16 spin-polarized electrons on Haldane's sphere at 2l = 37 with Coulomb repulsion in the n = 2 level

N = 16 spin-polarized electrons share the 38 orbitals of one Landau level on a sphere, a finite shell with l = 37/2. That is one flux quantum above the value 2l = (5/2) N − 4 of Jain's ν = 2/5 state. With n_m the number of pairs of angular momentum 2l − m (m odd), and Haldane's pseudopotentials V_m as coefficients,
H = 0.4028 n₁ + 0.3614 n₃ + 0.3034 n₅ + 0.2425 n₇ + 0.2117 n₉ + 0.1919 n₁₁ + 0.1779 n₁₃ + 0.1674 n₁₅ + 0.1593 n₁₇ + 0.1529 n₁₉ + 0.1478 n₂₁ + 0.1437 n₂₃ + 0.1404 n₂₅ + 0.1377 n₂₇ + 0.1356 n₂₉ + 0.134 n₃₁ + 0.1329 n₃₃ + 0.1322 n₃₅ + 0.1319 n₃₇.
These are the rounded values for 1/r (in units of e²/εℓ) in the n = 2 Landau level, with r the chord in magnetic lengths ℓ and radius √(33/2). There is no neutralizing background. Bound the ground-state energy E.

Bounds are rounded outwards (lower ones down, upper ones up), and the certificate's constant down. Gaps come from the printed numbers, and the shares of the excess are rounded to sum to 100%.

The 19 numbers n_m ≥ 0 sum to 120. Spread evenly over the pair states they give 27.485, the mean energy of all 2.2×10¹⁰ states. The occupations 11100000000000111111111100000000000111 of the L_z orbitals give E ≤ 26.361. An unrestricted determinant (0.4 s) gives E ≤ 26.331. Gaps to the best upper bound are given as shares of the 1.154 gained below that mean.

Minimizing ⟨H⟩ over mean n_m, under conditions that every state obeys, bounds E from below. The rank-k density multipole has the square G_k = 16 + 2 Σ R_k(m) n_m ≥ 0, where the 6j symbol in R_k(m) = 38(−1)^m{37/2 37/2 37−m; 37/2 37/2 k} makes it a polynomial in x = (37 − m)(38 − m)/721.5 − 1: R₁ = x, R₂ = (1443 x² + 2 x − 481)/960.
With G₁ alone, the minimum 22.556 has n₁₁ ≈ 86.35 and n₁₃ = 572/17, where R₁ ≈ −0.027, −0.168 and G₁ = 0. Dually, with rounded multipliers, every V_m ≥ 0.1945 + 0.0990 R₁, and Σ R_k n_m ≥ −8, so E ≥ 120·0.1945 − 8·0.0990 ≥ 22.548.
With G₁ and G₂ alone, the minimum 24.920 has n₇ ≈ 59.96, n₉ ≈ 30.84 and n₃₇ ≈ 29.20, where R₂ ≈ −0.375, −0.477, 1.000 and G₁ = G₂ = 0. Dually, again with rounded multipliers, every V_m ≥ 0.2217 + 0.1504 R₁ + 0.0606 R₂, so E ≥ 120·0.2217 − 8·0.2110 ≥ 24.916.
With G₁, …, G₃ alone, the minimum 25.649 has n₁ ≈ 15.40, n₉ ≈ 66.44, n₂₃ ≈ 7.39 and n₂₅ ≈ 30.77, where R₃ ≈ 0.256, −0.188, 0.175, −0.025 and G₁ = G₂ = G₃ = 0.
With G₁, …, G₆ alone, the minimum 25.671 has n₁ ≈ 15.90, n₉ ≈ 63.54, n₂₁ ≈ 24.21, n₂₃ ≈ 6.93 and n₃₇ ≈ 9.43, where R₆ ≈ −0.418, −0.201, 0.125, −0.146, 1.000 and G₁ = G₂ = G₃ = G₆ = 0.
Each row gives the bound, and the multipole that its minimum violates most, both from unrounded n_m.
conditions | E ≥ | gap | worst multipole | time
G_k, k ≤ 1 | 22.556 | 327% | G₂ = −101 | <1 ms
G_k, k ≤ 2 | 24.920 | 122% | G₃ = −99 | 1 ms
G_k, k ≤ 3 | 25.649 | 59% | G₆ = −48 | 2 ms
G_k, k ≤ 4 | 25.649 | 59% | G₆ = −48 | 2 ms
G_k, k ≤ 5 | 25.649 | 59% | G₆ = −48 | 3 ms
G_k, k ≤ 6 | 25.671 | 57% | G₇ = −68 | 3 ms
G_k, k ≤ 8 | 25.776 | 48% | G₂₁ = −26 | 6 ms
G_k, k ≤ 10 | 25.787 | 47% | G₂₁ = −19 | 9 ms
G_k, k ≤ 12 | 25.787 | 47% | G₂₁ = −19 | 10 ms
G_k, k ≤ 16 | 25.788 | 47% | G₂₆ = −9.0 | 20 ms
G_k, k ≤ 20 | 25.788 | 47% | G₂₆ = −9.0 | 30 ms
G_k, k ≤ 28 | 25.788 | 47% | all ≥ 0 | 70 ms
Onsager's choice, subtracting the potential's own multipole expansion, gives 24.460 (gap 162%).

A rounded certificate for the full linear program subtracts
0.08351 G₁ + 0.04082 G₂ + 0.01073 G₃ + 0.00284 G₅ + 0.0094 G₆ + 0.01126 G₇ + 0.00804 G₈ + 0.00307 G₉ + 0.00011 G₁₃ + 0.00041 G₁₄ + 0.00003 G₁₉ + 0.00025 G₂₁ + 0.00049 G₂₇ + 0.00066 G₂₈
from H, leaving the constant −2.745920 and pair energies ≥ 0.237780. So E ≥ 120·0.237780 − 2.745920 ≥ 25.787. The best trial state's excess of 0.544 over that sits, by unrounded values, in G₂ (16%), G₇ (15%), G₆ (15%), G₁ (13%), G₈ (12%) and G₃ (7%), with the other 22% in smaller terms. The unrounded certificate, which isn't printed, proves the stronger 25.788.

For cubic O, O†O + OO† has no three-body part, so it constrains the n_m too. Its positivity for O = a†a†a† (T1: 51 blocks up to 6×6, 0.1 s) gives 25.954 (gap 33%). Adding O = a†a†a (T2: 55 blocks up to 19×19, 0.4 s) gives 26.089 (gap 21%). In all, 26.089 ≤ E ≤ 26.331, with the lower bound from the run with T2, whose own certificate isn't printed.

The mean n_m for m ≤ 19 at each optimum, and the structure factor from all the unrounded n_m (uncertified):
m | x | spread evenly | linear program | + T1, T2 | best trial
1 | 0.85 | 12.46 | 15.56 | 12.25 | 11.15
3 | 0.65 | 11.78 | 0.001 | 4.99 | 6.98
5 | 0.46 | 11.10 | 0 | 5.47 | 8.91
7 | 0.29 | 10.41 | 27.83 | 16.69 | 12.16
9 | 0.13 | 9.73 | 0 | 11.63 | 12.96
11 | −0.03 | 9.05 | 21.32 | 14.37 | 11.94
13 | −0.17 | 8.36 | 21.28 | 11.20 | 10.81
15 | −0.30 | 7.68 | 5.91 | 8.57 | 9.03
17 | −0.42 | 7.00 | 0.72 | 6.12 | 6.56
19 | −0.53 | 6.32 | 1.76 | 3.78 | 4.61
G_k/16 for k = 1, …, 12, linear program: 0, 0, 0, 3.74, 0, 0, 0, 0, 0, 0.15, 2.62, 0.21.
+ T1, T2: 0.004, 0.04, 0.20, 2.39, 0.46, 0.29, 0.24, 0.33, 0.54, 0.81, 0.84, 0.66.
Best trial: 0.05, 0.13, 0.22, 1.95, 0.36, 0.54, 0.47, 0.52, 0.57, 0.74, 0.65, 0.71.

Adding ⟨H⟩ ≤ 26.331 and extremizing each quantity proves that every ground state has 6.19 ≤ ⟨n₁⟩ ≤ 14.91, 2.31 ≤ ⟨n₃⟩ ≤ 15.33, 3.42 ≤ ⟨G₄⟩ ≤ 41.61 and G₁ ≤ 3.10. As L(L + 1) = 360.75 G₁, its angular momentum is L ≤ 32, out of a possible 176.